Stability against breakup of charges (−1, −1, +2, +1) of masses (10, 10, 5, 1) in a plane

Four point charges move in a continuous plane, with H = Σ pᵢ²/2mᵢ + Σᵢ<ⱼ qᵢqⱼ/rᵢⱼ and ħ = 1. Particles 1 to 4 have charges −1, −1, +2, +1 and masses 10, 10, 5, 1. E is the bottom of the spectrum, at zero total momentum, with identical particles symmetric in space. Labels such as 13 name groups of particles. Is there a bound state, and by how much?

All bounds are rounded outwards (lower ones down, upper ones up). Percentages come from the printed numbers and, except the first trial function's, are rounded down.

By the HVZ theorem the continuum starts at the lowest breakup into two fragments. A trial energy proves binding only against lower bounds on those. A fragment with no attraction counts as 0, and a pair with attraction −g/r and ν = 1/mᵢ + 1/mⱼ has −2g²/ν. Triples are bounded below by a verified local energy (Barta) or by their pairs. Upper bounds come from Gaussians or from their own breakups. Rounded outwards:
13, 23: g = 2, ν = 0.3, energy [−26.66667, −26.66666]
14, 24: g = 1, ν = 1.1, energy [−1.81819, −1.81818]
123: [−41.49312, −41.28079], at least 54% below its pair 13
124: [−2.22694, −2.20994], at least 21% below its pair 14
134, 234: [−26.71424, −26.66666], not shown to be below its pair 13

The breakups, up to symmetry, are:
fragments | their charges | energy
123 + 4 | 0, +1 | [−41.49312, −41.28079]
13 + 24 | +1, 0 | [−28.48486, −28.48484]
134 + 2 | +2, −1 | [−26.71424, −26.66666]
124 + 3 | −1, +2 | [−2.22694, −2.20994]
12 + 34 | −2, +3 | 0
The lowest is 123 + 4.

A first trial function is exp(−Σ aᵢⱼrᵢⱼ²), with a₁₃ = a₂₃ = 47, a₁₄ = a₂₄ = 0.0087 and the rest zero. Its kinetic energy is Σaν ≈ (2 × 47 × 0.3 + 2 × 0.0087 × 1.1) ≈ 28.2. Each ⟨1/r⟩ is √(2π/Ω), where Ω is the pair's resistance in a network of conductances aᵢⱼ: Ω₁₂ = 0.04255, Ω₁₃ = Ω₂₃ = 0.02127, Ω₁₄ = Ω₂₄ = 57.48, Ω₃₄ = 57.48. The potential energy is 12.15 − 4 × 17.19 − 2 × 0.3306 + 2 × 0.3306 ≈ −56.6. The total, about −28.4, is 32% short of −41.49312.

Sums of such Gaussians, symmetrized and with every aᵢⱼ locally optimized as a random search adds terms, under a growing cap on their widths, give in ball arithmetic the upper bounds U. Margins are relative, and rounded down.
Gaussians | U | margin below −41.49312 | below −41.28079 (no proof) | seconds
1 | −34.051 | −18.0% | −17.6% | 0.07
3 | −40.327 | −2.82% | −2.32% | 0.3
8 | −41.182 | −0.750% | −0.240% | 0.8
20 | −41.27520 | −0.526% | −0.0136% | 1.6
60 | −41.28039 | −0.513% | −9.69×10⁻⁴% | 3.3
200 | −41.28071 | −0.512% | −1.94×10⁻⁴% | 10

The best U stays 8.0×10⁻⁵ above the fragments' upper bound, with ⟨r₁₄⟩ = 42 in the last trial state. So no binding is found, though these bounds don't exclude it. A separate splitting of H into triples gives E ≥ −42.01, so the binding energy is at most 0.730.